A sum of squares for two coupled anharmonic coordinates

(a) A particle in two dimensions has H = −∇² + V with V = x²y² + y⁴/2 + x²/4 (ħ²/2m = 1). E₀ is its lowest energy. Enclose E₀ between a sum of squares and a Gaussian.
(b) As in (a), with V = x²y² + y⁴/2 + x²/2.
(c) As in (a), with V = x²y² + y⁴/2 + 9x².

Bounds are rounded outwards (lower ones down, upper ones up). Gaps and percentages come from the rounded numbers as printed.

(a) For any real vector field W, H = ΣAᵢ†Aᵢ + U with Aᵢ = ∂ᵢ + Wᵢ and U = V + div W − |W|². So E₀ ≥ min U.

W = (x/2, y/2) has div W = 1 and |W|² = x²/4 + y²/4, so
  U = x²y² + y⁴/2 − y²/4 + 1
    = (1/2)(y² − 1/4)² + x²y² + 31/32
and E₀ ≥ 31/32 > 0.968.

W = (x/2, 2y/3) has div W = 7/6 and |W|² = x²/4 + 4y²/9, so
  U = x²y² + y⁴/2 − 4y²/9 + 7/6
    = (1/2)(y² − 4/9)² + x²y² + 173/162
and E₀ ≥ 173/162 > 1.067.

Upper bound. Let ψ² be Gaussian with variances (α, β) and mean 0, so that its kinetic energy is 1/(4α) + 1/(4β). Here ⟨V⟩ = αβ + 3β²/2 + α/4. With α = 2/3 and β = 1/3, E₀ ≤ (3/8 + 3/4) + (2/9 + 1/6 + 1/6) = 121/72 < 1.681.

So 1.067 ≤ E₀ ≤ 1.681, a gap of 37% of the zero-point energy. Numerically (uncertified) E₀ ≈ 1.6397. On the same scale the lower bounds 0.968 and 1.067 miss it by 41% and 35%, and the upper by 2.5%.

(b) W = (7x/10, 7y/10) has div W = 7/5 and |W|² = 49x²/100 + 49y²/100, so
  U = x²y² + y⁴/2 + x²/100 − 49y²/100 + 7/5
    = (1/2)(y² − 27/50)² + x²y² + x²/100 + y²/20 + 6271/5000
and E₀ ≥ 6271/5000 > 1.254.

Upper bound. Here ⟨V⟩ = αβ + 3β²/2 + α/2. With α = 3/5 and β = 2/5, E₀ ≤ (5/12 + 5/8) + (6/25 + 6/25 + 3/10) = 1093/600 < 1.822.

So 1.254 ≤ E₀ ≤ 1.822, a gap of 32% of the zero-point energy. Numerically (uncertified) E₀ ≈ 1.7888. On the same scale the lower bound misses it by 30%, and the upper by 1.9%.

(c) W = (x, y) has div W = 2 and |W|² = x² + y², so
  U = x²y² + y⁴/2 + 8x² − y² + 2
    = (1/2)(y² − 1)² + x²y² + 8x² + 3/2
and E₀ ≥ 3/2 = 1.5.

W = (3x, 2y/3) has div W = 11/3 and |W|² = 9x² + 4y²/9, so
  U = x²y² + y⁴/2 − 4y²/9 + 11/3
    = (1/2)(y² − 4/9)² + x²y² + 289/81
and E₀ ≥ 289/81 > 3.567.

Upper bound. Here ⟨V⟩ = αβ + 3β²/2 + 9α. With α = 3/20 and β = 2/5, E₀ ≤ (5/3 + 5/8) + (3/50 + 6/25 + 27/20) = 473/120 < 3.942.

So 3.567 ≤ E₀ ≤ 3.942, a gap of 9.6% of the zero-point energy. Numerically (uncertified) E₀ ≈ 3.9140. On the same scale the lower bounds 1.500 and 3.567 miss it by 62% and 8.9%, and the upper by 0.72%.